Forces and potentials from energy bounds for ¹Σg⁺, ³Σu⁺ and ¹Σu⁺ in N₂¹²⁺ at R = 1.5 bohr

Two electrons move in the continuum around fixed nuclei: N(1) and N(2) are a distance R apart, where R = 1.5. In atomic units Ĥ = h₁ + h₂ + 1/r₁₂, with h = −∇²/2 − 7/r_N(1) − 7/r_N(2). Energies omit the nuclear repulsion, 49/1.5 ≈ 32.667. The point group is D∞h, of whose rotations about the z axis only multiples of 45° are used to sort the states. In each of the sectors ¹Σg⁺ (totally symmetric), ³Σu⁺ (transforming like z) and ¹Σu⁺, the levels are E₀ ≤ E₁ ≤ …, with each multiplet counted once. What does an enclosure of E₀ prove about the exact state?

Bounds are rounded outwards (lower ones and ρ down, upper ones up), and the factor 2λ + 2c − s is rounded up. Relative widths come from the printed numbers.

Certified lower bounds on the levels of h include −29.190 (1σg), −29.169 (1σu), −13.070 (2σg) and −9.868 (3σg). Their sums bound the levels of Ĥ, as the repulsion is positive. Bazley's projection, 1/r₁₂ ≥ (Q r₁₂ Q)⁻¹ with Q spanned by the pairs of 23 orbitals, restores part of it:

sector | some low configurations without repulsion | Bazley's E₀ ≥ | Bazley's E₁ ≥
¹Σg⁺ | (1σg)² −58.380, (1σu)² −58.338, 1σg 2σg −42.260 | −57.688 | −54.614
³Σu⁺ | 1σg 1σu −58.359, 1σu 2σg −42.239, 1σu 3σg −39.037 | −57.688 | −41.067
¹Σu⁺ | 1σg 1σu −58.359, 1σu 2σg −42.239, 1σu 3σg −39.037 | −54.614 | −40.989

A normalized ψ of K correlated Gaussians has λ = ⟨Ĥ⟩ and r = (Ĥ − λ)ψ. Even with half its kinetic energy, h is certified to stay above −65. So with T the electrons' kinetic energy and any s > 0, Ĥ + c ≥ (T + s)/2 for c = 130 + s/2. Given ρ ≤ E₁ and μ ≥ ⟨r|(Ĥ + c)⁻¹|r⟩, the weighted Temple inequality bounds λ − E₀ by ε = μ(ρ + c)/(ρ − λ). Where Bazley's bound on E₀ is closer, ε is the distance to that. The part χ of ψ orthogonal to the exact state lies above ρ and has ⟨χ|Ĥ − E₀|χ⟩ ≤ ε, so ‖χ‖² ≤ b = ε/(ρ − λ) and ⟨χ|T|χ⟩ ≤ τ = 2ε + (2λ + 2c − s)b. By hydrogen's inequality ⟨χ|1/r|χ⟩ ≤ ‖χ‖‖∇χ‖, its 1/r₁₂ is at most √(bτ), and its Σ1/r over both electrons twice that. For an operator A ≥ 0, √⟨A⟩ obeys the triangle inequality, so the exact mean lies between the two values (√⟨ψ|A|ψ⟩ ± √⟨χ|A|χ⟩)², once the larger is divided by 1 − b. Each step is rounded outwards, with μ covering the rounding of λ, and each ± has one more unit in its last digit for the rounding of the root before it.

¹Σg⁺ has ρ = −54.62, s = 20 and c = 140. Some smaller bases give:

K | λ | μ | ε | b | τ | √(T in ψ) ± √τ | exact T
8 | −57.666 | 0.0373 | 0.022 | 0.00723 | 1.09 | 7.00 ± 1.06 | [35, 66]
16 | −57.6799 | 0.00211 | 0.0081 | 0.00265 | 0.400 | 6.997 ± 0.634 | [40, 59]
32 | −57.68081 | 0.000154 | 0.00430 | 0.00141 | 0.213 | 6.997 ± 0.463 | [42, 56]

At K = 64 (3.1 s), λ = −57.680870 and μ = 8.44×10⁻⁶. Rounding up, ε = 0.000236, b = 0.000236/3.060870 = 7.72×10⁻⁵, τ = 2·0.000236 + 144.64·7.72×10⁻⁵ = 0.0117 and √(bτ) = 0.000951.

A | mean in ψ | its root ± √(bound in χ) | exact mean | relative width
T | 48.9534 | 6.997 ± 0.110 | [47.4, 50.6] | 6.5%
1/r₁₂ | 0.67155 | 0.8195 ± 0.0310 | [0.62, 0.73] | 16%
Σ1/r_N(1) | 7.66470 | 2.7685 ± 0.0438 | [7.42, 7.91] | 6.4%

³Σu⁺ has ρ = −41.07, s = 50 and c = 155. Some smaller bases give:

K | λ | μ | ε | b | τ | √(T in ψ) ± √τ | exact T
8 | −57.666 | 0.0328 | 0.022 | 0.00133 | 0.237 | 6.996 ± 0.488 | [42, 57]
16 | −57.6799 | 0.00193 | 0.0081 | 0.000488 | 0.0868 | 6.997 ± 0.296 | [44.9, 53.3]
32 | −57.680670 | 9.87×10⁻⁵ | 0.000677 | 4.08×10⁻⁵ | 0.00726 | 6.9969 ± 0.0854 | [47.7, 50.2]

At K = 64 (3.2 s), λ = −57.6807067 and μ = 3.65×10⁻⁶. Rounding up, ε = 0.0000251, b = 0.0000251/16.6107067 = 1.52×10⁻⁶, τ = 2·0.0000251 + 144.64·1.52×10⁻⁶ = 0.000271 and √(bτ) = 2.03×10⁻⁵.

A | mean in ψ | its root ± √(bound in χ) | exact mean | relative width
T | 48.95635 | 6.9969 ± 0.0166 | [48.72, 49.19] | 0.96%
1/r₁₂ | 0.671415 | 0.81940 ± 0.00452 | [0.664, 0.679] | 2.2%
Σ1/r_N(1) | 7.664891 | 2.76855 ± 0.00639 | [7.629, 7.701] | 0.94%

¹Σu⁺ has ρ = −40.99, s = 50 and c = 155. Some smaller bases give:

K | λ | μ | ε | b | τ | √(T in ψ) ± √τ | exact T
16 | −54.1368 | 0.00536 | 0.0465 | 0.00354 | 0.631 | 6.686 ± 0.796 | [34, 57]
32 | −54.13888 | 0.000403 | 0.00350 | 0.000267 | 0.0476 | 6.686 ± 0.220 | [41.8, 47.8]
64 | −54.139049 | 1.77×10⁻⁵ | 0.000154 | 1.18×10⁻⁵ | 0.00210 | 6.6862 ± 0.0460 | [44.0, 45.4]

At K = 128 (7.7 s), λ = −54.1390560 and μ = 2.41×10⁻⁶. Rounding up, ε = 0.0000209, b = 0.0000209/13.1490560 = 1.59×10⁻⁶, τ = 2·0.0000209 + 151.73·1.59×10⁻⁶ = 0.000284 and √(bτ) = 2.13×10⁻⁵.

A | mean in ψ | its root ± √(bound in χ) | exact mean | relative width
T | 44.70469 | 6.6862 ± 0.0170 | [44.47, 44.94] | 1.1%
1/r₁₂ | 4.057246 | 2.01426 ± 0.00463 | [4.038, 4.076] | 0.94%
Σ1/r_N(1) | 7.350071 | 2.71110 ± 0.00654 | [7.314, 7.386] | 0.98%

The total energy E is E₀ ∈ [λ − ε, λ] plus the centres' own [32.6666, 32.6667]. The virial theorem gives the force on a uniform stretch, −R dE/dR = E + ⟨T⟩:

state | E | E + ⟨T⟩ | dE/dR | the frame tends to
¹Σg⁺ | [−25.0146, −25.0141] | [22.3854, 25.5859] | [−17.1, −14.9] | expand
³Σu⁺ | [−25.0142, −25.0140] | [23.7058, 24.1760] | [−16.12, −15.80] | expand
¹Σu⁺ | [−21.4725, −21.4723] | [22.9975, 23.4677] | [−15.65, −15.33] | expand

The exact means are ordered (with overlapping ones in braces) as follows.
T: ¹Σu⁺ < {¹Σg⁺, ³Σu⁺}
1/r₁₂: {¹Σg⁺, ³Σu⁺} < ¹Σu⁺
Σ1/r_N(1): ¹Σu⁺ < {¹Σg⁺, ³Σu⁺}